Beyond T2 with three-electron density matrices: isocyanoallene (C₄H₃N) with C2–C3 at 1.6 Å, (6e, 6o)

The model geometry is Cs, with these bond lengths in Å: C1–C2 1.29; C2–C3 1.30; C3–N 1.36; C4–N 1.17; C1–H1, C1–H2 1.08; C3–H3 1.09. Angles: C1–C2–C3 180°, C3–N–C4 180°, N–C3–C2 123°, H3–C3–C2 123°, H1–C1–C2 122°. Dihedrals: N–C3–C1–H1 −90°, H3–C3–C1–H1 90°. From there C2–C3 is set to 1.6 Å, the pieces moving rigidly. H is the Coulomb Hamiltonian of 6 electrons in the 6 natural orbitals of a ¹A′ CASSCF/6-31G solution, with 14 inner orbitals (12 a′, 2 a″) kept full. This finite model is defined by its integrals in double precision, and its lower bounds say nothing about the continuum.

Orbitals (Cs labels; main atomic weights):
1 (a′): σ(C3–H3); H3 1s 41%, C3 2p 31%
2 (a′): σ(C2–C3); C3 2p 36%, C2 2p 32%, C2 2s 20%
3 (a″): π(C2–C3); C3 2p 52%, C2 2p 43%
4 (a″): π*(C2–C3); C2 2p 50%, C3 2p 41%
5 (a′): σ*(C2–C3); C2 2s 26%, C3 2s 26%, C3 2p 24%
6 (a′): σ*(C3–H3); H3 1s 54%, C3 2p 30%

The determinant Φ with occupations |222000⟩ lies at −207.3959 hartree. E is H's lowest singlet eigenvalue, in millihartree (mEh) from there, and −E will be called the correlation energy. How much of the gap that the two-electron conditions leave do the four three-electron conditions close, and which of them matter?

Energy bounds are rounded outwards (lower ones down, upper ones up). The gaps and percentages that follow come from the printed numbers, except the last sentence's shares, which are rounded to add up to 100%.

⟨H⟩ is linear in the one- and two-electron density matrices (the moments), so its minimum under conditions that every state obeys is a lower bound, here certified in interval arithmetic. The minimizing moments are called the optimum. With annihilators a, occupations n = a†a and their total N, ⟨B†B⟩ ≥ 0 for any linear combination B of monomials aa (D), a†a† (Q) or a†a (G). For aaa (T1) or a†aa (T2), the three-electron terms cancel in ⟨B†B + BB†⟩ ≥ 0. The moments are spin-invariant, and obey the sum rules ⟨X(N − 6)⟩ = ⟨XS_z⟩ = 0 for X = 1 or a†a.

Full CI (95 ¹A′ functions) gives a state Ψ with the leading weights |222000⟩ 0.902, |220200⟩ 0.058, |211110⟩ 0.018, |202020⟩ 0.0068, |022002⟩ 0.0056, |121101⟩ 0.0020. Ψ proves E ≤ −104.1570 and is numerically exact, so a lower bound's gap to that is its own slack. With two-electron moments alone:
conditions | E ≥ | gap | gap over −E | seconds
DQG | −111.57 | 7.413 | 7.1% | 0.08
DQG+T1 | −105.965 | 1.808 | 1.7% | 0.1
DQG+T1+T2 | −104.516 | 0.359 | 0.34% | 0.6

T1 and T2 each ask only that a sum of two squares be positive. With three-electron moments as further unknowns, each square can be held positive alone: ⟨B†B⟩ ≥ 0 for B of type aaa (D3) and a†a†a† (Q3), which add up to T1, and a†aa (E3) and a†a†a (F3), which add up to T2. The sum rules, now also with X = a†a†aa, tie the 20 electron triples to the 15 pairs. The unknowns grow from 204 to 1,579, and the new conditions are matrices of these sizes, by spatial symmetry.
operators | a′ | a″
D3, Q3, spin 1/2 | 36 | 34
D3, Q3, spin 3/2 | 8 | 12
E3, F3, spin 1/2 | 112 | 104
E3, F3, spin 3/2 | 44 | 46

Each line below adds some of them to DQG+T1+T2. An eigenvalue is the least value of a condition's mean square over B with coefficients of norm 1, and the last column has those below −10⁻⁵ of the conditions left out, at the optimum found. That optimum is uncertified. Its three-electron moments do not enter ⟨H⟩ and need not be unique, so one violated inequality can sometimes be mended at no cost, even where the whole condition cannot.
added | E ≥ | gap over −E | share of the DQG+T1+T2 gap closed | seconds | eigenvalues
D3 and Q3 | −104.516 | 0.34% | 0% | 4.4 | E3 −0.0025, F3 −0.0026
E3 | −104.1906 | 0.032% | 91% | 6.3 | D3 −0.00001, Q3 −0.00017, F3 −0.00027
F3 | −104.1861 | 0.028% | 92% | 5.8 | D3 −0.00023, E3 −0.00034
E3 and F3 | −104.1630 | 0.0058% | 98% | 7.3 | –
all four | −104.1628 | 0.0056% | 98% | 8.4 | –

With D3 and Q3, the optimum violates F3, for example on orbitals 2 [σ(C2–C3)], 3 [π(C2–C3)] and 5 [σ*(C2–C3)]. Take B₁ = a†₃↑a†₅↑a₂↓ and B₂ = a†₂↑a†₃↑a₅↓.
rounded mean of | Ψ | optimum
B₁†B₁ = n₂↓(1−n₃↑)(1−n₅↑) = n₂↓ − n₂↓n₃↑ − n₂↓n₅↑ + n₂↓n₃↑n₅↑ | 0.05917 | 0.05904
B₂†B₂ = (1−n₂↑)(1−n₃↑)n₅↓ | 0.00153 | 0.00105
B₁†B₂ = (1−n₃↑)a†₂↑a†₂↓a₅↓a₅↑ | −0.00927 | −0.00810
In the last column the cross term's size exceeds the Cauchy–Schwarz limit √(0.05904×0.00105) = 0.00787. For B = B₁ + 7B₂, ⟨B†B⟩ = 0.05904 + 49×0.00105 − 14×0.00810 = −0.00291, against 0.00436 in Ψ. T2 lets this pass, because the optimum's ⟨BB†⟩ is about 43, which makes up for it. Imposing this 2×2 block alone gains next to nothing.

The optima can be compared with Ψ. In this selection, n with no arrow counts both spins, and S is an orbital's spin.
rounded mean of | Ψ | all four | DQG+T1+T2 | DQG
n₁ | 1.979 | 1.979 | 1.979 | 1.976
n₂ | 1.961 | 1.961 | 1.961 | 1.958
n₃ | 1.857 | 1.857 | 1.858 | 1.844
n₄ | 0.142 | 0.142 | 0.141 | 0.153
n₅ | 0.040 | 0.040 | 0.041 | 0.045
n₆ | 0.020 | 0.020 | 0.020 | 0.023
a†₄↑a†₄↓a₃↓a₃↑ | −0.233 | −0.233 | −0.233 | −0.241
a†₅↑a†₅↓a₂↓a₂↑ | −0.089 | −0.089 | −0.090 | −0.094
a†₆↑a†₆↓a₁↓a₁↑ | −0.078 | −0.078 | −0.078 | −0.086
S₄·S₅ | −0.010 | −0.010 | −0.011 | −0.013
S₂·S₃ | −0.010 | −0.010 | −0.010 | −0.013

So −104.1628 ≤ E ≤ −104.1570. The three-electron conditions divide the gap by about 0.359/0.0058 = 62, for 14 times the run time. What is left is the sum of the certificate's squares in Ψ. In the one found, before rounding, F3 holds 50%, E3 holds 46% and the others 4%.